The terms of spin 2 of g¹² with Coulomb repulsion on a sphere: a test of Hund's first rule by pair counting

Twelve electrons occupy the 18 states of one l = 4 shell, without spin–orbit coupling. With n_λ the number of pairs of orbital angular momentum λ,
H = 100 n₀ + 17 n₁ + 20 n₂ − 7 n₃ − n₄ − 17 n₅ − 6 n₆ − 18 n₇ + 20 n₈,
scaled and rounded from Coulomb repulsion on a sphere's surface, less its monopole part. Bound E, the lowest of the 82 terms of spin 2, and compare it with the term that Hund's rules pick.

Bounds are rounded outwards (lower ones down, upper ones up), and the distance to Hund's term up. Gaps and percentages come from the printed numbers.

Hund's term ⁷M occurs once and contains the determinant with m = 4, …, −4 up and m = 4, 3, 2 down. That has n₀ = 1/3, n₁ = 4, n₂ = 5/3, n₃ = 28/3, n₄ = 3, n₅ = 599/39, n₆ = 13/3, n₇ = 290/13 and n₈ = 17/3, so E(⁷M) ≈ −508.97. Likewise m = 4, 3, 2, 1, 0, −1, −2, −3 up and m = 4, 3, 2, 1 down is a ⁵T state with n₀ = 1/3, n₁ = 10/3, n₂ = 5/3, n₃ = 820/99, n₄ ≈ 3.10, n₅ ≈ 14.37, n₆ = 59/11, n₇ ≈ 22.02 and n₈ = 98/13, so, from the unrounded numbers, E ≤ −459.6.

Minimizing ⟨H⟩ over mean n_λ ≥ 0, under conditions that every state obeys, bounds E from below. Of the 66 pairs, spin 2 makes Y = n₁ + n₃ + n₅ + n₇ = S(S + 1)/2 + 3·12·10/8 = 48 triplets. So E ≥ −972.0, at n₆ = 18 and n₇ = 48. The squares of the charge and spin multipoles of rank k ≤ 8 can't be negative: G_k = 12 + 2 Σ R_k n_λ ≥ 0 and G′_k = 36 + 2 (Σ_(λ odd) − 3 Σ_(λ even)) R_k n_λ ≥ 0, with the 6j symbol R_k = 9(−1)^λ{4 4 λ; 4 4 k}. The six holes form pairs too. In a channel of w = 2λ + 1 (singlet) or 3(2λ + 1) (triplet) states, reordering the operators counts h_λ = n_λ + w(1 − 2·12/18) ≥ 0 of them, so n₀ ≥ 1/3, n₁ ≥ 3, n₂ ≥ 5/3, n₃ ≥ 7, n₄ ≥ 3, n₅ ≥ 11, n₆ ≥ 13/3, n₇ ≥ 15 and n₈ ≥ 17/3. With v particles unpaired (the seniority), the quasi-spin Casimir gives n₀ = (12 − v)(8 − v)/36. The levels divide into 12 with v = 4 and 70 with v = 6, so n₀ ≤ 8/9.

Each step imposes the violated condition that raises the bound most. Only the closest runners-up are named, and bounds come from the unrounded minima.
1. G₂ = 12 + (1540 n₀ + 1309 n₁ + 883 n₂ + 334 n₃ − 230 n₄ − 665 n₅ − 791 n₆ − 392 n₇ + 784 n₈)/770 is −30.9 there. Imposing G₂ ≥ 0 gives E ≥ −674.2, at n₃ ≈ 18.89, n₄ = 18 and n₇ ≈ 29.11. In its place, n₈ ≥ 17/3 would give −824.7, n₁ ≥ 3 would give −867.0 and n₃ ≥ 7 would give −895.0.
2. G₄ = 12 + (2002 n₀ + 1001 n₁ − 299 n₂ − 949 n₃ − 467 n₄ + 581 n₅ + 721 n₆ − 784 n₇ + 196 n₈)/1001 is −37.1 there. Imposing G₄ ≥ 0 gives E ≥ −539.4, at n₁ ≈ 1.06, n₃ ≈ 34.85, n₅ = 145/12 and n₆ = 18. In its place, n₅ ≥ 11 would give −617.7, G′₇ (which was −26) would give −635.0 and n₈ ≥ 17/3 would give −642.3.
3. Imposing n₀ ≥ 1/3 gives E ≥ −518.5, at n₀ = 1/3, n₁ ≈ 0.594, n₃ ≈ 35.00, n₅ = 893/72 and n₆ = 53/3. In its place, n₈ ≥ 17/3 would give −524.2.
4. Imposing n₈ ≥ 17/3 gives E ≥ −503.0, at n₀ = 1/3, n₃ ≈ 24.75, n₅ ≈ 14.12, n₆ = 12, n₇ ≈ 9.13 and n₈ = 17/3. In its place, G₈ (which was −6.6) would give −508.7.
5. Imposing n₂ ≥ 5/3 gives E ≥ −497.8, at n₀ = 1/3, n₂ = 5/3, n₃ = 700/33, n₅ ≈ 14.94, n₆ = 31/3, n₇ ≈ 11.85 and n₈ = 17/3. In its place, G′₁ (which was −27) would give −500.0.
6. G₇ = 12 − (1430 n₀ − 572 n₁ − 364 n₂ + 728 n₃ − 560 n₄ + 260 n₅ − 76 n₆ + 13 n₇ − n₈)/715 is −14.0 there. Imposing G₇ ≥ 0 gives E ≥ −495.6, at n₀ = 1/3, n₁ ≈ 3.20, n₂ = 5/3, n₃ ≈ 11.71, n₅ ≈ 9.61, n₆ = 31/3, n₇ ≈ 23.48 and n₈ = 17/3. In its place, n₄ ≥ 3 would give −495.7.
7. Imposing n₄ ≥ 3 gives E ≥ −494.0, at n₀ = 1/3, n₁ ≈ 2.61, n₂ = 5/3, n₃ ≈ 12.07, n₄ = 3, n₅ ≈ 13.04, n₆ = 22/3, n₇ ≈ 20.28 and n₈ = 17/3. In its place, G′₄ (which was −11) would give −494.4.
8. Imposing n₁ ≥ 3 gives E ≥ −493.7, at n₀ = 1/3, n₁ = 3, n₂ = 5/3, n₃ ≈ 10.90, n₄ = 3, n₅ ≈ 12.38, n₆ = 22/3, n₇ ≈ 21.72 and n₈ = 17/3.
Now all 26 hold. The linear program's multipliers give a certificate, in which no term after the first is negative in this sector. Using Σ n_λ = 66,
H = −96269/195 + (10120/819) G₂ + (1243/315) G₄ + (12391/195) h₀ + (109/39) h₈ + (862/273) h₂ + (929/1365) h₄ + (2/3) h₁ − (1459/117) (Y − 48) ≥ −96269/195.

The best S = 2 vector in 90 determinants, with n_λ ≈ 0.36, 3.71, 2.02, 8.55, 3.85, 14.26, 5.57, 21.48, 6.20, gives E ≤ −462.5. Its excess of 31.2 over −493.7 comes from the certificate's terms (multiplier times value in the unrounded state), led by (10120/819)·1.24 for G₂ (49%), (1243/315)·2.61 for G₄ (33%), (12391/195)·0.0285 for h₀ (6%), (109/39)·0.530 for h₈ (5%) and (862/273)·0.353 for h₂ (4%). The linear program (4 ms) leaves a gap of 67% of 46.5, that vector's distance to ⁷M. For O cubic in the fermion operators, O†O + OO† ≥ 0 has no three-body part. These T1 and T2 conditions (0.2 s) raise the bound to −479.2 (gap 36%).
So 29.7 ≤ E − E(⁷M) ≤ 46.5, with the lower bound from the run with T1 and T2, whose own certificate isn't printed. The terms of spin 2 obey Hund's first rule, as is proved from step 4 on.

Lower and upper bounds on the lowest term of each spin, measured from ⁷M:
S | how many | linear program | + T1, T2 | at most
3 | 8 | −22.2 | −12.1 | 0.0
2 | 82 | 15.2 | 29.7 | 46.5
1 | 238 | 40.8 | 58.2 | 75.9
0 | 172 | 54.1 | 75.3 | 91.8
The ground state has S = 3, and a change of spin costs at least 29.7.